Order of two Bloch levels at Γ in a base-centred orthorhombic lattice with space group Cmme

A particle in the infinite continuum has H = −∇² + V, with

V = −1.5 C₁ − 2.5 C₂
C₁ = cos z
C₂ = cos x sin y sin z

The coordinates are the phases bᵢ·r of the conventional cell's reciprocal basis, so ∇² = ∂x² + 1.5∂y² + 2∂z², with energies in units of ħ²b₁²/2m. Reciprocal vectors G = (h, j, l) have integer entries with h + j even, and |G|² = h² + 1.5j² + 2l².

At Bloch vector k = (0, 0, 0), sector A is odd under (x, y, z) → (−x, y, z), (x + π, −y, z) and (x + π, y, −z). Sector B is even under (x + π, −y, z), and odd under (x + π, y, −z) and (−x, y, z). Bound their lowest levels, E_A and E_B, and Δ = E_B − E_A.

Bounds are rounded outwards (lower ones down, upper ones up). Percentages, and bounds on Δ for this V, come from the printed numbers.

Term by term V ≥ −(1.5×1 + 2.5×1) = −4, and subdividing the cell proves V ≥ v = −2.92.

Sector A has symmetrized waves of kinetic energy 2.5, 4.5, 10.5, …, of which five are needed.

function | kinetic energy t | mean square
f₁ = sin x cos y | 2.5 | 1/4
f₂ = sin x cos y cos z | 4.5 | 1/8
f₃ = sin x cos y cos 2z | 10.5 | 1/8
f₄ = sin 2x sin 2y sin z | 12 | 1/8
f₅ = sin 2x sin 2y sin 2z | 18 | 1/8

C₁f₁ = f₂
C₂f₁ = (1/4) f₄
Vf₁ = −1.5 f₂ − 0.625 f₄
C₁f₂ = (1/2) f₁ + (1/2) f₃
C₂f₂ = (1/8) f₅
Vf₂ = −0.75 f₁ − 0.75 f₃ − 0.3125 f₅

So f₁ has energy θ = 2.5, and squared couplings (after normalization) w₂ = 1.5²/2 = 1.125 and w₄ = 0.625²/2 = 0.1953125. Orthogonal to f₁ and f₂, H ≥ t + v ≥ 10.5 − 2.92 = 7.58. So E = 2 is a lower bound if the Schur complement of H − E on f₁ and f₂ is nonnegative. Each other function lowers that by at most the product of its couplings over t + v − E, which leaves 1/4 × [[a, b], [b, c]], with
a = 0.5 − 0.1953125/7.08 ≥ 0.472
c = 1.25 − 0.28125/5.58 − (25/512)/13.08 ≥ 1.195
b = −0.75
As a > 0 and ac ≥ b², E_A ≥ 2. From above, f₁ + u f₂ has energy (2.5 − 1.5 u + 2.25 u²)/(1 + 0.5 u²), and u = 0.61 gives E_A ≤ 2.05.

Sector B starts at t = 2.5, 4.5, 6, …, of which seven are needed.

function | t | mean square
g₁ = sin x sin y | 2.5 | 1/4
g₂ = sin x sin y cos z | 4.5 | 1/8
g₃ = sin 2x sin z | 6 | 1/4
g₄ = sin x sin y cos 2z | 10.5 | 1/8
g₅ = sin 2x cos 2y sin z | 12 | 1/8
g₆ = sin 2x sin 2z | 12 | 1/4
g₇ = sin 2x cos 2y sin 2z | 18 | 1/8

C₁g₁ = g₂
C₂g₁ = (1/4) g₃ − (1/4) g₅
Vg₁ = −1.5 g₂ − 0.625 g₃ + 0.625 g₅
C₁g₂ = (1/2) g₁ + (1/2) g₄
C₂g₂ = (1/8) g₆ − (1/8) g₇
Vg₂ = −0.75 g₁ − 0.75 g₄ − 0.3125 g₆ + 0.3125 g₇

Here θ = 2.5, and w₂ = 1.5²/2 = 1.125, w₃ = 0.625² = 0.390625 and w₅ = 0.625²/2 = 0.1953125. Keeping g₁ and g₂, with E = 1.74 below 6 − 2.92:
a = 0.76 − 0.390625/1.34 − 0.1953125/7.34 ≥ 0.441
c = 1.38 − 0.28125/5.84 − (25/256)/7.34 − (25/512)/13.34 ≥ 1.314
b = −0.75
As a > 0 and ac ≥ b², E_B ≥ 1.74. From above, g₁ + u g₂ has energy (2.5 − 1.5 u + 2.25 u²)/(1 + 0.5 u²), and u = 0.61 gives E_B ≤ 2.05.

So far −0.31 ≤ Δ ≤ 0.05, which leaves the order open. Now let P project on a sector's n functions of least kinetic energy, listed above or not. Ritz's upper bound ignores the rest. Schur's lower bound keeps the couplings to them, but lowers V to −2.92 among them. Aronszajn's lowers W = V + 2.92 ≥ 0 to WP(PWP)⁻¹PW, and also bounds the second level, which Temple's inequality needs.

sector | n | Ritz (upper) | Schur | Aronszajn | Temple | (upper − best lower)/splitting | time
A | 1 | 2.50 | 0.87 | 1.13 | 0.83 | 1584% | 5 ms
A | 4 | 2.032 | 2.008 | 2.008 | 1.971 | 28% | 4 ms
A | 9 | 2.014556 | 2.014463 | 2.014465 | 2.013978 | 0.11% | 5 ms
A | 21 | 2.0144833 | 2.0144765 | 2.0144766 | 2.0144218 | 0.0077% | 6 ms
A | 48 | 2.01447715 | 2.01447713 | 2.01447713 | 2.01447710 | 2.3×10⁻⁵% | 9 ms
B | 1 | 2.50 | 0.82 | 1.11 | −9.52 | 1607% | 5 ms
B | 3 | 1.961 | 1.914 | 1.916 | 1.844 | 52% | 4 ms
B | 7 | 1.9300 | 1.9275 | 1.9276 | 1.9189 | 2.8% | 4 ms
B | 17 | 1.928022 | 1.927987 | 1.927988 | 1.927742 | 0.039% | 5 ms
B | 40 | 1.92799120 | 1.92799113 | 1.92799113 | 1.92799031 | 8.1×10⁻⁵% | 8 ms

Hence −0.08648602 ≤ Δ ≤ −0.08648593, and B is lower. Among all the levels at this k (uncertified), E_A is band 5 and E_B is band 3.

First-order perturbation theory gives Δ = 0, missing the splitting. Second order gives 2.5 − 1.125/2 − 0.1953125/9.5 ≈ 1.917 for A, which is provably too low, by about 113% of |Δ|. For B it gives 2.5 − 1.125/2 − 0.390625/3.5 − 0.1953125/9.5 ≈ 1.805, which is provably too low, by about 142% of |Δ|.

By Hellmann–Feynman, ⟨C⟩ is a level's slope in that term's amplitude. Every term has mean 0 in f₁ and g₁. The means in the converged states are uncertified, and the last column is proved.

term | mean in state A | in state B | Δ without the term
C₁ | 0.53 | 0.51 | [−0.111, −0.110]
C₂ | 0.01 | 0.08 | [−0.000001, 0.000001]